Two biased qubits with XY exchange, and one mode with anisotropic coupling

With Pauli matrices X, Y, Z and an untruncated oscillator a, in units of a's quantum,
H = 0.1(X₁ + X₂) + X₁X₂ + Y₁Y₂ + a†a + [(0.4(X₁ − X₂) + 0.2i(Y₁ − Y₂))a† + h.c.].
Bound the ground energy E from below, by sums of squares and by constraints on the ground state's moments.

Bounds are rounded outwards (lower ones down, upper ones up). Gaps and percentages come from the printed numbers, unless stated otherwise.

H is real and commutes with the relabelling (2 → 1, 1 → 2, a → −a). A Ritz state with up to 8 quanta gives E ≤ −2.27713861, which is S ≈ 0.277 below the uncoupled level at −2.000. Dropping the square A†A with A = 0.4(X₁ − X₂) + 0.2i(Y₁ − Y₂) + a leaves −0.4 + 0.1(X₁ + X₂) + 0.16(Z₁ + Z₂) + 1.32X₁X₂ + 1.08Y₁Y₂, so E ≥ −2.8000, a gap of 1.9 S.

Any other squares A†A may be dropped too, if what remains acts on the qubits alone. Letting A combine a, a† and qubit operators of the same symmetry gives −2.3187, closing 92% of that gap. Further terms in A, the best pair first, with the runners-up in brackets:
Z₁Z₂a and Z₁Z₂a†: −2.2808, 99% closed (in their place, the pair with Y₁Y₂a would reach about −2.2839 and that with X₁X₂a −2.3152).

Pruned and rounded, such a certificate is H = R + Σ Qᵢⱼvᵢ†vⱼ, with Q positive semidefinite and given by its lower triangle:
v = (X₁ − X₂, i(Y₁ − Y₂), X₁Z₂ − Z₁X₂, i(Y₁Z₂ − Z₁Y₂), a, a†, Z₁Z₂a, Z₁Z₂a†),
Q = [0.146; −0.013, 0.096; 0.017, −0.093, 0.096; −0.132, 0.017, −0.013, 0.146; 0.139, 0.062, −0.038, −0.061, 0.456; 0.061, −0.038, 0.038, −0.061, 0, 0.044; −0.061, −0.038, 0.062, 0.139, 0.043, 0, 0.456; −0.061, 0.038, −0.038, 0.061, 0, −0.043, 0, 0.044].
Expanding reproduces H's terms with oscillators, here up to adjoints and relabelling:
X₁a: 0.139 + 0.061 + 0.139 + 0.061 = 0.4
iY₁a: −0.062 − 0.038 − 0.062 − 0.038 = −0.2
a†a: 0.456 + 0.044 + 0.456 + 0.044 = 1
X₁Z₂a: −0.038 + 0.038 − 0.038 + 0.038 = 0
iY₁Z₂a: 0.061 − 0.061 + 0.061 − 0.061 = 0
Z₁Z₂a†a: 2·0.043 − 2·0.043 = 0
What remains is R = −1.056 + 0.1(X₁ + X₂) − 0.12(Z₁ + Z₂) + 1.212X₁X₂ + 0.856Y₁Y₂ − 0.814Z₁Z₂, whose lowest eigenvalue gives E ≥ −2.31. This short version closes 94% of the first gap.

Allowing every A that is linear in the oscillator is the same as minimizing ⟨H⟩ over moments of degree 2 with all ⟨A†A⟩ ≥ 0, and gives −2.2808. An eigenstate also has ⟨[H, O]⟩ = 0, which that optimum violates. Of the most violated cases, these four gain most, with shares from unrounded bounds:
[H, X₁a] = −0.4 + 0.2Z₁ + 0.4X₁X₂ + 0.2iX₁Y₂ − X₁a − 2iZ₁Y₂a − 0.4(Z₁a² − Z₁a†a) has the mean 0.024. Imposed alone, it closes 7.7% of what is left.
[H, iY₁Z₂a] = 0.2Z₂ + 0.2iY₁X₂ − 0.4(Y₁Y₂ + Z₁Z₂) − 2X₂a + 0.2(Y₁Y₂a − Z₁Z₂a) − iY₁Z₂a − 0.4i(Y₁X₂a² − Y₁X₂a†a) − 0.8(Y₁Y₂a² + Y₁Y₂a†a + Z₁Z₂a² + Z₁Z₂a†a) has the mean 0.024. Imposed alone, it closes 2.0% of what is left.
[H, X₁Z₂a] = −0.4Z₂ + 0.2(X₁X₂ + Z₁Z₂) + 0.4iX₁Y₂ − 2iY₂a − 0.2iX₁Y₂a − X₁Z₂a − 0.4(X₁X₂a² − X₁X₂a†a + Z₁Z₂a² − Z₁Z₂a†a) + 0.8i(X₁Y₂a² + X₁Y₂a†a) has the mean 0.0073. Imposed alone, it closes under 1% of what is left.
[H, iY₁a] = 0.2 − 0.4Z₁ + 0.4iY₁X₂ − 0.2Y₁Y₂ − iY₁a − 0.2Z₁a − 2Z₁X₂a − 0.8(Z₁a² + Z₁a†a) has the mean 0.0073. Imposed alone, it closes under 1% of what is left.
A ground state has ⟨O†[H, O]⟩ ≥ 0 as well, since O cannot lower its energy. One case limits the fourth moment:
O = a²: ⟨0.8(X₁a†²a − X₂a†²a) + 0.4i(Y₁a†²a − Y₂a†²a) + 2a†²a²⟩ ≤ 0.

In the table O runs over the products whose commutator fits the degree, and ⟨Oᵢ†[H, Oⱼ]⟩ is a positive matrix.
constraints | moments | lower bound | gap/S | time
degree 2: squares | 29 | −2.2808 | 0.013 | 10 ms
and [H, O] | 29 | −2.2789 | 0.0064 | 10 ms
and O†[H, O] | 29 | −2.2789 | 0.0064 | 30 ms
degree 4: squares alone | 68 | −2.2808 | 0.013 | 30 ms
and O†[H, O] for O = a² | 68 | −2.277184 | 1.6e-4 | 30 ms
and [H, O] | 68 | −2.277158 | 7.0e-5 | 20 ms
and O†[H, O] | 68 | −2.27713906* | 1.6e-6 | 0.1 s
*Proved, but the solver was too inaccurate to tell whether these constraints give more.
Squares of degree 4 alone gain nothing, as their quartic terms cannot cancel. The solver's residuals are bounded with the ground state's ‖aᵏψ‖ ≤ 1.2ᵏ, which follows from taking those powers for O. Maximizing ⟨H⟩ under the last row's constraints gives E ≤ −2.2771381 with no trial state.

With ⟨H⟩ held below the Ritz bound, the sixth row encloses these moments of the equal mixture of ground states:
moment | first row's optimum (uncertified) | proved
⟨X₁⟩ | −0.001 | [−0.0007, −0.0006]
⟨X₁X₂⟩ | −0.984 | [−0.9835, −0.9833]
⟨Y₁Y₂⟩ | −0.829 | [−0.8375, −0.8373]
⟨X₁a⟩ | −0.357 | [−0.3381, −0.3379]
⟨iY₁a⟩ | 0.066 | [0.0692, 0.0694]
⟨a²⟩ | 0.259 | [0.2426, 0.2428]
⟨a†a⟩ | 0.156 | [0.1399, 0.1401]